Thermal correlation of the spin-½ XXZ model on the chain at T = 5

The infinite chain has a site at each integer. Bonds join sites that differ by 1. Each site has Pauli matrices X, Y, Z, and H is the sum of XᵢXⱼ + YᵢYⱼ + 2 ZᵢZⱼ over bonds. Bound ⟨Z₁Z₂⟩, where spin 1 is on the site at 0 and spin 2 is on the site at 1, in any equilibrium state at temperature T = 5 that has all of H's symmetries.

Bounds are rounded outwards (lower ones down, upper ones up), unless marked "about". Gaps come from the printed numbers.

In equilibrium no local operator a can lower the free energy, which gives the energy–entropy balance ⟨a†[H,a]⟩/T ≥ ⟨a†a⟩ ln(⟨a†a⟩/⟨aa†⟩). The right side is convex, and so at least its tangent (1 + t)⟨a†a⟩ − c⟨aa†⟩ whenever c ≥ eᵗ.

Let spins 3 and 4 be those at positions −1 and 2. Then [H, X₁] = −2iZ₁Y₂ − 2iZ₁Y₃ + 4iY₁Z₂ + 4iY₁Z₃ and [H, Z₁] = −2iY₁X₂ − 2iY₁X₃ + 2iX₁Y₂ + 2iX₁Y₃, and so on. Symmetry, with complex conjugation, reduces the averages needed below to m₁ = ⟨Z₁Z₂⟩, m₂ = ⟨X₁X₂⟩, m₃ = ⟨X₂X₃⟩ and m₄ = ⟨Z₂Z₃⟩. Each inequality is scaled to whole numbers.

For a lower bound:
a = X₂ + X₁ + iY₁Z₂ + iZ₁Y₂ has ⟨a†a⟩ = 4 − 4m₁ + 8m₂, ⟨aa†⟩ = 4 + 4m₁ and ⟨a†[H,a]⟩ = 8 − 24m₁ − 16m₃ + 16m₄, and with t = 3/2, c = 9/2 gives 12 + 29m₁ − 25m₂ − 4m₃ + 4m₄ ≥ 0.
a = X₂ − X₁ − iY₁Z₂ + iZ₁Y₂ has ⟨a†a⟩ = 4 − 4m₁ − 8m₂, ⟨aa†⟩ = 4 + 4m₁ and ⟨a†[H,a]⟩ = 24 − 40m₁ − 64m₂ + 16m₃ + 16m₄, and with t = 2, c = 15/2 gives 57 + 85m₁ + 28m₂ + 8m₃ + 8m₄ ≥ 0.
The positive operator (1 − X₂X₃)(1 − Y₂Y₃) gives 1 − 2m₃ − m₄ ≥ 0.
Added with weights 7, 6, 11, these make 437 + 713m₁ − 7m₂ − 2m₃ + 65m₄ ≥ 0. As no m exceeds 1 in size, m₁ ≥ −511/713, about −0.717.

For an upper bound:
a = X₁X₂ + Y₁Y₂ has ⟨a†a⟩ = 2 − 2m₁, ⟨aa†⟩ = 2 − 2m₁ and ⟨a†[H,a]⟩ = −16m₁ − 8m₂ + 16m₄, and with t = 0, c = 1 gives −2m₁ − m₂ + 2m₄ ≥ 0.
a = X₂ + X₁ − iY₁Z₂ − iZ₁Y₂ has ⟨a†a⟩ = 4 + 4m₁, ⟨aa†⟩ = 4 − 4m₁ + 8m₂ and ⟨a†[H,a]⟩ = −8 − 24m₁ − 16m₂ − 16m₄, and with t = 1/8, c = 17/15 gives −47 − 415m₁ + 176m₂ − 96m₄ ≥ 0.
a = X₂ − X₁ + iY₁Z₂ − iZ₁Y₂ has ⟨a†a⟩ = 4 + 4m₁, ⟨aa†⟩ = 4 − 4m₁ − 8m₂ and ⟨a†[H,a]⟩ = −24 − 40m₁ − 16m₂ − 16m₄, and with t = −1/2, c = 5/8 gives −43 − 125m₁ − 82m₂ − 32m₄ ≥ 0.
Added with weights 195, 3, 4, these make −313 − 2135m₁ + 5m₂ − 26m₄ ≥ 0. As no m exceeds 1 in size, m₁ ≤ −282/2135, about −0.132.

Imposing this for every a on k connected sites, at 12 equally spaced t up to ±1.375, with stationarity and positive density matrices on k + 1 sites, is a semidefinite program. Gaps are relative to the size of a 14-site cluster's uncertified −0.39.
k | shapes of k sites | unknown averages | m₁ ≥ | m₁ ≤ | gap | time
1 | 1 | 2 | −1.000 | 0.204 | 309% | 0.3 s
2 | 1 | 4 | −0.727 | −0.148 | 148% | 0.1 s
3 | 1 | 15 | −0.581 | −0.239 | 88% | 0.4 s
4 | 1 | 37 | −0.492 | −0.308 | 47% | 7 s
The short lower bound above beats the row k = 2, whose grid lacks its t = 3/2 and 2.

At k = 4, the range is [−0.918, 1.000] without the balance inequalities, [−0.856, −0.308] with only the negative t, [−0.492, −0.219] with only the positive t, and [−0.526, −0.306] with four t up to ±1.125. Leaving out stationarity gives [−0.494, −0.299]. At other temperatures, with the t spaced to suit, it is [−0.106, −0.098] at T = 20, [−0.226, −0.185] at T = 10, [−0.806, −0.405] at T = 5/2 and [−0.842, −0.454] at T = 5/4.